Is there a complete gap above band 2 of a rectangular lattice with plane group pg?

An atom in the infinite continuum has H = −∇² + V with

V = −cos x + 1.5 sin x sin y + sin 2y.

The coordinates are the phases bᵢ·r of the cell's reciprocal basis, so ∇² = ∂x² + 0.75∂y², with energies in units of ħ²b₁²/2m. Reciprocal vectors G = (h, j) have integer entries, and |G|² = h² + 0.75j². Bound Δ = min E₃(k) − max E₂(k), over the whole Brillouin zone of the primitive cell.

Bounds are rounded outwards (lower ones down, upper ones up), and squared distances are rounded up. Percentages and bounds on Δ come from the printed numbers, unless marked “before rounding” or “by slope”.

Term by term V ≥ −(1×1 + 1.5×1 + 1×1) = −3.5, and subdividing the cell proves V ≥ v = −2.53. Treated as separate oscillators (uncertified), the wells give Δ ≈ 1.7.

well at (in units of π) | per primitive cell | V | curvatures κ | quanta √(2κ) | lowest level
(0.28, 1.70) | 2 | −2.52 | 1.47, 3.65 | 1.71, 2.70 | −0.32

Symmetry and time reversal leave 1/4 of the zone, a quadrilateral with corners Γ = (0, 0), Y = (0, 1/2), X = (1/2, 0) and S = (1/2, 1/2), where |k|² ≤ 7/16. Plane waves up to a cutoff give upper bounds. On the rest H(k) ≥ d(G) = (|G| − |k|max)² − 2.53. If every d exceeds 0.8, subtracting Σ V|G⟩⟨G|V/(d − 0.8) over them (Schur) gives a lower matrix, whose levels below 0.8 are lower bounds at every k. Where a coarse search puts the edges, the two matrices give:

G² up to | waves | least d | E₂ at Γ | E₃ at X
3 | 11 | (√4 − 0.661)² − 2.53 ≈ −0.7 | ≤ −0.320, no lower bound | ≤ 0.512, no lower bound
6.75 | 23 | (√7 − 0.661)² − 2.53 ≈ 1.4 | [−0.695, −0.476] | [0.244, 0.389]
13 | 51 | (√15.75 − 0.661)² − 2.53 ≈ 8.4 | [−0.49339, −0.49307] | [0.36876, 0.36902]
27 | 95 | (√27.75 − 0.661)² − 2.53 ≈ 18.7 | [−0.493230, −0.493227] | [0.368865, 0.368866]

With 95 waves, the symmetry points and corners show that Δ ≤ 0.369 + 0.494 = 0.863:

k | levels for V = 0 | lower bands, roughly | E₂ | E₃
Γ | 0, 3/4 (×2) | −0.77 | [−0.494, −0.493] | [0.461, 0.462]
Y | 3/16 (×2), 19/16 (×4) | −0.65 | [−0.652, −0.651] | [0.666, 0.667]
X | 1/4 (×2), 1 (×4) | −0.74 | [−0.497, −0.496] | [0.368, 0.369]
S | 7/16 (×4) | −0.63 | [−0.635, −0.634] | [0.480, 0.481]

In between, use that H(k) − |k|² is affine in k. Cut the domain into six cells and freeze the two lowest states of each centre. Their top Ritz value is at least E₂ and convex in k, so the corners prove E₂ ≤ −0.411:

corners | top Ritz value there
Γ, (0, 1/4), (1/4, 1/4) | −0.443, −0.529, −0.506
Γ, X, (1/4, 1/4) | −0.411, −0.413, −0.503
(0, 1/4), Y, (1/4, 1/4) | −0.533, −0.620, −0.508
(1/4, 1/4), Y, S | −0.520, −0.577, −0.551
(1/4, 1/4), X, (1/2, 1/4) | −0.498, −0.448, −0.524
(1/4, 1/4), (1/2, 1/4), S | −0.507, −0.526, −0.599

For E₃, cut the domain afresh, and in each cell add to the lower matrix a large multiple of the projector on the centre's two lowest states. That has rank two, so the least eigenvalue μ is still at most E₃. For any point c, μ − |k − c|² is concave in k, so its least value at the corners bounds the whole cell. With rounded entries this gives E₃ ≥ 0.343:

corners | μ there | c | squared distance to c | least difference
Γ, Y, (1/4, 1/4) | 0.399, 0.627, 0.437 | (0.08, 0.08) | 0.012, 0.139, 0.051 | 0.386
Γ, (1/4, 0), (1/4, 1/4) | 0.446, 0.401, 0.432 | (0.21, 0.04) | 0.046, 0.003, 0.035 | 0.397
(1/4, 0), X, (1/4, 1/4) | 0.401, 0.346, 0.423 | (0.46, 0.04) | 0.046, 0.003, 0.078 | 0.343
(1/4, 1/4), Y, S | 0.440, 0.606, 0.406 | (0.41, 0.41) | 0.045, 0.175, 0.015 | 0.391
(1/4, 1/4), X, (1/2, 1/4) | 0.423, 0.346, 0.384 | (0.46, 0.04) | 0.078, 0.003, 0.035 | 0.343
(1/4, 1/4), (1/2, 1/4), S | 0.431, 0.384, 0.453 | (0.47, 0.25) | 0.049, 0.001, 0.048 | 0.382

Conversely, E₂ ≥ −0.49323 at Γ and E₃ ≤ 0.368866 at X, so Δ ≤ 0.862096. The slack is the distance to that, as a share of its size. Now bisect the worst cell repeatedly, each half keeping its parent's bound if that is better. Here the corner values and distances aren't rounded. For comparison, the last column uses only that √(E + 2.53) has slope at most 1 in k, with at least as many cells.

cells | max E₂ ≤ | min E₃ ≥ | Δ ≥ | slack | time | Δ ≥, by slope
2 + 2 | −0.330 | 0.244 | 0.574 | 33% | 31 ms | −1.354
6 + 6 | −0.411 | 0.344 | 0.755 | 12% | 0.1 s | −0.489
24 + 24 | −0.4858 | 0.3688 | 0.8546 | 0.87% | 0.6 s | 0.224
100 + 24 | −0.49311 | 0.36880 | 0.86191 | 0.022% | 1.2 s | 0.599

So 0.86191 ≤ Δ ≤ 0.862096, and the gap is complete. Before rounding, the cutoff's uncertainty in the two levels behind the upper bound makes up 1.1% of this interval. Discarding the cells whose bounds rule them out puts the minimum within 0.016 of X, up to symmetry. The oscillator estimate is about 2.0 times the gap.

The same proof at other depths gives:

V scaled by | max E₂ | min E₃ | Δ
0.25 | [0.539, 0.543] | [0.512, 0.514] | [−0.031, −0.025]
0.5 | [0.235, 0.239] | [0.536, 0.537] | [0.297, 0.302]
0.75 | [−0.115, −0.110] | [0.485, 0.487] | [0.595, 0.602]
1 | [−0.49323, −0.49311] | [0.36880, 0.368866] | [0.86191, 0.862096]

The gap opens between 0.25 and 0.5 times this depth.